Sharing out the kinetic energy in HeH₂³⁺ as an uneven chain

Nuclei 1–3, of charges 1, 1, 2, are fixed on the z axis at 0, 0.5 and 1.5. An electron in ℝ³, at distances r₁, r₂, r₃ from them, has H = −½Δ − 1/r₁ − 1/r₂ − 2/r₃ in atomic units. How well do fragments of fewer than 3 nuclei bound its ground energy E from below?

Bounds are rounded outwards (lower ones down, upper ones up). Gaps, and the percentages of them closed, come from the printed bounds.

The point group is C∞v, and no two sites are equivalent. The distances are
site | to 1 | to 2 | to 3
1 | 0 | 0.5 | 1.5
2 | 0.5 | 0 | 1
3 | 1.5 | 1 | 0

If H is an average of Hamiltonians with charges on fewer sites, E is at least the average of their ground energies, since H's ground state is a trial state for each of these fragments. Single atoms do best with charge 4 each and the weights 1/4, 1/4 and 1/2, which gives E ≥ −8. For more sites, a search with linear programs picks weights, and charges in steps of 0.25. Pairs are certified in spheroidal coordinates.

With nearest-neighbour pairs:
−½Δ − 3/r₁ ≥ −4.5, weight 1/3
−½Δ − 1.5/r₂ − 3/r₃ (sites 1 apart) ≥ −6.065, weight 2/3
The charges add up: (1/3)(3) = 1 on {1}; (2/3)(1.5) = 1 on {2}; (2/3)(3) = 2 on {3}. So E ≥ −(1/3)(4.5) − (2/3)(6.065) ≥ −5.544.

With all pairs:
−½Δ − 2.25/r₁ − 2.25/r₃ (sites 1.5 apart) ≥ −4.360, weight 4/9
−½Δ − 1.75/r₂ − 1.75/r₃ (sites 1 apart) ≥ −3.584, weight 4/9
−½Δ − 2/r₂ − 2/r₃ ≥ −4.411, weight 1/9
The charges add up: (4/9)(2.25) = 1 on {1}; (4/9)(1.75) + (1/9)(2) = 1 on {2}; (4/9)(2.25) + (4/9)(1.75) + (1/9)(2) = 2 on {3}. So E ≥ −(4/9)(4.360) − (4/9)(3.584) − (1/9)(4.411) ≥ −4.021.

All 3 nuclei together, with 20 Sturmian shells each, give −3.9028 ≤ E ≤ −3.9009 in 0.5 s. Gaps are measured from −3.9009.
fragments | site sets tried | lower | gap/(−E) | previous gap closed | added time
atoms | 3 | −8 | 105% | – | –
nearest-neighbour pairs | 2 | −5.544 | 42% | 60% | 0.3 s
all pairs | 3 | −4.021 | 3.1% | 93% | 0.2 s

By weight, the chosen pairs are 1.22 apart, against 1.00 over all 3 pairs. Searching again without one pair takes −4.021 to −5.544 for {1,3} and −5.179 for {2,3}. The pair bound lets each fragment choose its own state, with these uncertified moments:
state | ⟨−½Δ⟩ | ⟨1/r⟩ at 1 | ⟨1/r⟩ at 2 | ⟨1/r⟩ at 3
{1,3}, charges 2.25, 2.25 | 2.30 | 1.48 | – | 1.48
{2,3}, charges 1.75, 1.75 | 2.02 | – | 1.60 | 1.60
{2,3}, charges 2, 2 | 2.41 | – | 1.70 | 1.70
all 3 | 2.0 | 1.02 | 1.42 | 1.74

The nuclei repel by at least 5.333, so the −5.544 from nearest-neighbour pairs, unlike the atoms' bound, puts this geometry above −2, the energy of He⁺ and 2 distant bare nuclei.